Is there a complete gap above band 3 of a simple cubic lattice with space group Pm3̄m?

An atom in the infinite continuum has H = −∇² + V with

V = 0.6 (cos x + cos y + cos z) − 2 cos x cos y cos z.

Lengths are in units of a/2π and energies of (2πħ/a)²/2m, for a cube of side a. Reciprocal vectors G = (h, j, l) have integer entries, and |G|² = h² + j² + l². Bound Δ = min E₄(k) − max E₃(k), over the whole Brillouin zone of the primitive cell.

Bounds are rounded outwards (lower ones down, upper ones up), and squared distances are rounded up. Percentages and bounds on Δ come from the printed numbers, unless marked “before rounding” or “by slope”.

Term by term V ≥ −(0.6×3 + 2×1) = −3.8, and subdividing the cell proves V ≥ v = −2.61. Treated as separate oscillators (uncertified), the wells give Δ ≈ 1.7.

well at (in units of π) | per primitive cell | V | curvatures κ | quanta √(2κ) | lowest level
(0, 1, 1) | 3 | −2.60 | 1.40, 2.60, 2.60 | 1.67, 2.28, 2.28 | 0.52
(0, 0, 0) | 1 | −0.20 | 1.40, 1.40, 1.40 | 1.67, 1.67, 1.67 | 2.31

Symmetry and time reversal leave 1/48 of the zone, a tetrahedron with corners Γ = (0, 0, 0), X = (1/2, 0, 0), M = (1/2, 1/2, 0) and R = (1/2, 1/2, 1/2), where |k|² ≤ 3/4. Plane waves up to a cutoff give upper bounds. On the rest H(k) ≥ d(G) = (|G| − |k|max)² − 2.61. If every d exceeds 0.8, subtracting Σ V|G⟩⟨G|V/(d − 0.8) over them (Schur) gives a lower matrix, whose levels below 0.8 are lower bounds at every k. Where a coarse search puts the edges, the two matrices give:

G² up to | waves | least d | E₃ at X | E₄ at R
3 | 27 | (√4 − 0.866)² − 2.61 ≈ −1.3 | ≤ 0.333, no lower bound | ≤ 0.091, no lower bound
6 | 81 | (√8 − 0.866)² − 2.61 ≈ 1.2 | [0.049, 0.165] | [−0.015, 0.062]
10 | 147 | (√11 − 0.866)² − 2.61 ≈ 3.4 | [0.1443, 0.1481] | [0.0396, 0.0438]
16 | 257 | (√17 − 0.866)² − 2.61 ≈ 8.0 | [0.14656, 0.14678] | [0.04163, 0.04177]
22 | 461 | (√24 − 0.866)² − 2.61 ≈ 13.7 | [0.146665, 0.146668] | [0.041683, 0.041685]

With 461 waves, the symmetry points and corners show that Δ ≤ 0.042 − 0.146 = −0.104:

k | levels for V = 0 | lower bands, roughly | E₃ | E₄
Γ | 0, 1 (×6) | −0.54, 0.14 | [0.136, 0.137] | [0.627, 0.628]
X | 1/4 (×2), 5/4 (×8) | −0.43, −0.16 | [0.146, 0.147] | [0.705, 0.706]
M | 1/2 (×4) | −0.29, −0.14 | [−0.137, −0.136] | [0.597, 0.598]
R | 3/4 (×8) | −0.11, −0.11 | [−0.114, −0.113] | [0.041, 0.042]

In between, use that H(k) − |k|² is affine in k. Cut the domain into eight cells and freeze the three lowest states of each centre. Their top Ritz value is at least E₃ and convex in k, so the corners prove E₃ ≤ 0.253:

corners (worst 6 cells) | top Ritz value there
(1/4, 1/4, 1/4), X, (1/2, 1/4, 0), (1/2, 1/4, 1/4) | 0.056, 0.253, 0.078, 0.011
Γ, (1/4, 0, 0), (1/4, 1/4, 0), (1/4, 1/4, 1/4) | 0.245, 0.201, 0.091, 0.053
(1/4, 0, 0), X, (1/4, 1/4, 0), (1/4, 1/4, 1/4) | 0.199, 0.241, 0.078, 0.059
(1/4, 1/4, 0), X, (1/2, 1/4, 0), (3/8, 1/8, 1/8) | 0.069, 0.230, 0.055, 0.113
(1/4, 1/4, 0), (3/8, 1/8, 1/8), (1/2, 1/4, 0), (1/4, 1/4, 1/4) | 0.060, 0.112, 0.072, 0.045
(1/4, 1/4, 0), (1/2, 1/4, 0), M, (1/4, 1/4, 1/4) | 0.068, 0.049, −0.056, 0.097

For E₄, cut the domain afresh, and in each cell add to the lower matrix a large multiple of the projector on the centre's three lowest states. That has rank three, so the least eigenvalue μ is still at most E₄. For any point c, μ − |k − c|² is concave in k, so its least value at the corners bounds the whole cell. With rounded entries this gives E₄ ≥ 0.016:

corners (worst 6 cells) | μ there | c | squared distance to c | least difference
(7/16, 7/16, 7/16), (1/2, 3/8, 3/8), (1/2, 1/2, 3/8), R | 0.091, 0.157, 0.105, 0.016 | R | 0.012, 0.032, 0.016, 0 | 0.016
(3/8, 3/8, 3/8), (1/2, 3/8, 3/8), (1/2, 1/2, 3/8), (7/16, 7/16, 7/16) | 0.192, 0.157, 0.098, 0.094 | (0.46, 0.46, 0.42) | 0.017, 0.011, 0.006, 0.002 | 0.092
(3/8, 3/8, 3/8), (1/2, 3/8, 3/8), (1/2, 1/2, 1/4), (1/2, 1/2, 3/8) | 0.170, 0.151, 0.253, 0.113 | (1/2, 1/2, 3/8) | 0.032, 0.016, 0.016, 0 | 0.113
(3/8, 3/8, 3/8), (1/2, 1/4, 1/4), (1/2, 1/2, 1/4), (1/2, 3/8, 3/8) | 0.175, 0.347, 0.234, 0.161 | (0.49, 0.38, 0.38) | 0.014, 0.034, 0.032, 0.001 | 0.160
(1/4, 1/4, 1/4), (1/2, 1/4, 1/4), (1/2, 1/2, 1/4), (3/8, 3/8, 3/8) | 0.376, 0.338, 0.223, 0.187 | (0.39, 0.39, 0.36) | 0.052, 0.044, 0.037, 0.001 | 0.186
(1/4, 1/4, 1/4), (1/2, 1/4, 1/4), M, (1/2, 1/2, 1/4) | 0.323, 0.314, 0.576, 0.262 | (0.44, 0.44, 0.25) | 0.073, 0.040, 0.070, 0.008 | 0.250

Conversely, E₃ ≥ 0.146665 at X and E₄ ≤ 0.041685 at R, so Δ ≤ −0.104980. The slack is the distance to that, as a share of its size. Now bisect the worst cell repeatedly, each half keeping its parent's bound if that is better. Here the corner values and distances aren't rounded. For comparison, the last column uses only that √(E + 2.61) has slope at most 1 in k, with at least as many cells.

cells | max E₃ ≤ | min E₄ ≥ | Δ ≥ | slack | time | Δ ≥, by slope
1 + 1 | 0.445 | −0.039 | −0.484 | 361% | 0.3 s | −2.691
8 + 8 | 0.253 | 0.016 | −0.237 | 126% | 2.5 s | −1.302
40 + 40 | 0.167 | 0.041 | −0.126 | 20% | 11 s | −0.649
200 + 40 | 0.14682 | 0.04168 | −0.10514 | 0.15% | 19 s | −0.339

So −0.10514 ≤ Δ ≤ −0.104980, and the bands overlap. Before rounding, the cutoff's uncertainty in the two levels behind the upper bound makes up 2.8% of this interval. Discarding the cells whose bounds rule them out puts the maximum within 0.16 of X and the minimum within 0.00098 of R, up to symmetry, so the overlap is indirect.

The same proof at other depths gives:

V scaled by | max E₃ | min E₄ | Δ
0.5 | [0.763, 0.764] | [0.410, 0.411] | [−0.354, −0.352]
1 | [0.146665, 0.14682] | [0.04168, 0.041685] | [−0.10514, −0.104980]
1.5 | [−0.555, −0.554] | [−0.356, −0.355] | [0.198, 0.200]
2 | [−1.318, −1.316] | [−0.784, −0.783] | [0.532, 0.535]

The gap opens between 1 and 1.5 times this depth.